Frustrated array of π junctions on the triangular tube: moment bootstrap

On the infinite triangular tube (three legs, joined by a triangle of rungs at every step), each site has a phase θ and an integer charge n = −i∂/∂θ. A site has 2 leg bonds and 2 rung bonds. With θ_ij = θ_i − θ_j,
H = ½ Σ n_i² + (1/3) Σ_leg cos θ_ij + (1/6) Σ_rung cos θ_ij.
Bound the ground-state energy per site, e.

Bounds and proved ranges are rounded outwards (lower ends down, upper ends up). Gaps come from the rounded bounds.

A first lower bound is an uncertainty relation. Let C + iS = −(1/3) Σ_leg exp i(θ − θ_j) − (1/6) Σ_rung exp i(θ − θ_j) around a site, so that C² + S² ≤ 1. For A = n − i(0.6)S, A†A ≥ 0 reads n² ≥ 0.6C − 0.36S². A site's energy is at least ½n² − ½C ≥ 0.18C² − 0.2C − 0.18, so e ≥ −53/225.

Trial states give the upper bounds −0.0393 from a mean-field product with |⟨exp iθ⟩| = 0.62; −0.0541 from a product of clusters of 4 sites; −0.0435, −0.0563, −0.0648 and −0.0681 from matrix-product states of bond dimension 2, 4, 8 and 12.

The bootstrap works with the moments of a large periodic lattice's ground state, which stays a ground state when averaged over the space group, complex conjugation, the global phase and (θ, n) → (−θ, −n). Let 1 be a neighbour of site 0 across a leg bond and 2 be a neighbour across a rung bond, with a prime for another such neighbour, and average over the choices. Products are Weyl-ordered. Then
e = ½⟨n²⟩ + (1/3)⟨cos(θ₀ − θ₁)⟩ + (1/6)⟨cos(θ₀ − θ₂)⟩.
Minimizing this under constraints that the ground state obeys gives a lower bound. For any operators O, the matrix ⟨O†O′⟩ is positive (positivity), and ⟨[H, O]⟩ = 0 (stationarity). As no O can lower the energy, the matrix G(O, O′) = ½⟨O†[H, O′] + O′†[H, O]⟩ is positive too (stability). For example,
⟨[H, n₀ exp i(θ₀ − θ₁)]⟩ = 1/6 + (1/6)⟨cos(θ₁ − θ₁′)⟩ + (1/6)⟨cos(θ₁ − θ₂)⟩ − ⟨n₀n₁ cos(θ₀ − θ₁)⟩ + ⟨n₀² cos(θ₀ − θ₁)⟩ − (1/6)⟨cos(2θ₀ − 2θ₁)⟩ − (1/6)⟨cos(2θ₀ − θ₁ − θ₁′)⟩ − (1/6)⟨cos(2θ₀ − θ₁ − θ₂)⟩ = 0
⟨[H, n₀ exp i(θ₀ − θ₂)]⟩ = 1/12 + (1/3)⟨cos(θ₁ − θ₂)⟩ + (1/12)⟨cos(θ₂ − θ₂′)⟩ − ⟨n₀n₂ cos(θ₀ − θ₂)⟩ + ⟨n₀² cos(θ₀ − θ₂)⟩ − (1/12)⟨cos(2θ₀ − 2θ₂)⟩ − (1/3)⟨cos(2θ₀ − θ₁ − θ₂)⟩ − (1/12)⟨cos(2θ₀ − θ₂ − θ₂′)⟩ = 0
G(n, n) = −(1/3)⟨cos(θ₀ − θ₁)⟩ − (1/6)⟨cos(θ₀ − θ₂)⟩
G(exp(iθ), exp(iθ)) = 1/2
G(n exp(iθ), n exp(iθ)) = 1/8 + (3/2)⟨n²⟩ − (1/3)⟨cos(θ₀ − θ₁)⟩ − (1/6)⟨cos(θ₀ − θ₂)⟩
G(exp(iθ), n exp(iθ)) = 1/4 + ⟨n²⟩

The first rung is positivity for the operators 1, n₀, and n_j and exp ±iθ_0j for the 4 neighbours j of site 0. Later rungs add stationarity and stability, which grow with the moments in use, and these groups of operators (not counting any that the first rung has):
phases (29 operators): exp iθ within five steps
far (58 operators): n and exp iθ_ij on bonds with an end within two steps
two-step (24 operators): exp iθ_ik for two-step paths ijk that contain site 0
doubles (44 operators): exp 2iθ_ij on bonds at site 0, and exp ±i(θ_ji + θ_jk) for paths ijk that contain site 0
kicks (26 operators): exp iθ_i times 1, n_i, n_j or exp iθ_ij on the same bonds
currents (16 operators): n_i exp ±iθ_ij there
Each dual certificate is checked in interval arithmetic. Its residual is controlled by a priori bounds from ⟨n²⟩ ≤ 1.0, which holds because e is at most the energy of n = 0.

Each row keeps the earlier constraints. Where there was a choice, the first column shows the gap that each candidate would leave, and the best was taken. Gaps to −0.0681 are relative to the best trial state's gain over the state n = 0, which is 0.0681.
gap if added | added | moments | largest matrix | e ≥ | gap | seconds (other candidates excluded)
– | first rung | 14 | 14 | −0.1562 | 129% | 0.02
phases 129%, far 118%, two-step 99%, doubles 77%, kicks 65%, currents 66%, stationarity 129%, stability 129% | kicks | 44 | 26 | −0.1127 | 65% | 0.02
phases 53%, far 61%, two-step 63%, doubles 64%, currents 65%, stationarity 63%, stability 64% | phases | 88 | 50 | −0.1044 | 53% | 0.05
far 53%, two-step 53%, doubles 53%, currents 53%, stationarity 51%, stability 53% | stationarity | 88 | 50 | −0.1031 | 51% | 0.05
far 51%, two-step 51%, doubles 51%, currents 50%, stability 50% | currents | 102 | 50 | −0.1019 | 50% | 0.06
far 43%, two-step 42%, doubles 40%, stability 42% | doubles | 204 | 74 | −0.0950 | 40% | 0.2
far 37%, two-step 34%, stability 36% | two-step | 274 | 98 | −0.0914 | 34% | 0.3
far 33%, stability 32% | stability | 600 | 98 | −0.0898 | 32% | 0.7
– | far | 865 | 154 | −0.0889 | 31% | 3
The last rung has 93 stationarity equations. Its gap is 37% without currents, 35% without doubles, 34% without two-step, 33% without stability, 33% without stationarity, 32% without far and still 31% without phases or without kicks.

Some optimal moments of the first and last rungs follow. They are uncertified, and quantities at an optimum use their unrounded values. Extremizing a moment on the last rung, with the energy held below the best trial state's, proves a range for it. A dash marks a first-rung moment that isn't in e.
moment | first rung | last rung | proved range
⟨n²⟩ | 0.16 | 0.20 | 0.09 to 0.32
⟨cos(θ₀ − θ₁)⟩ | −0.54 | −0.46 | −0.56 to −0.27
⟨cos(θ₀ − θ₂)⟩ | −0.32 | −0.23 | −0.29 to −0.06
⟨n₀n₁⟩ | – | −0.07 | −0.13 to −0.009
⟨cos(2θ₀ − 2θ₁)⟩ | – | 0.06 | −0.02 to 0.12
At the last optimum, G(exp(iθ), n exp(iθ))² ≤ G(exp(iθ), exp(iθ)) G(n exp(iθ), n exp(iθ)) reads 0.452² ≤ 0.500 × 0.617. In all, −0.0889 ≤ e ≤ −0.0681. Fitted to the last rung's moments, the operator A ≈ n₀ + 0.35i Σ_leg sin θ_0j + 0.17i Σ_rung sin θ_0j + 0.041i Σ_leg sin 2θ_0j + 0.0034i Σ_rung sin 2θ_0j has ⟨A†A⟩ = 0.0077 before rounding, against 0.20 for its first term alone, so its square is a nearly tight constraint.

With kicks, phases, stationarity, currents and doubles added, at other Josephson couplings:
factor | e ≥ | trial state's e | ⟨n²⟩
1/4 | −0.00458 | −0.00429 | 0.0080 to 0.0132
1/2 | −0.0210 | −0.0171 | 0.028 to 0.096
2 | −0.329 | −0.284 | 0.28 to 0.61
4 | −0.911 | −0.863 | 0.56 to 0.89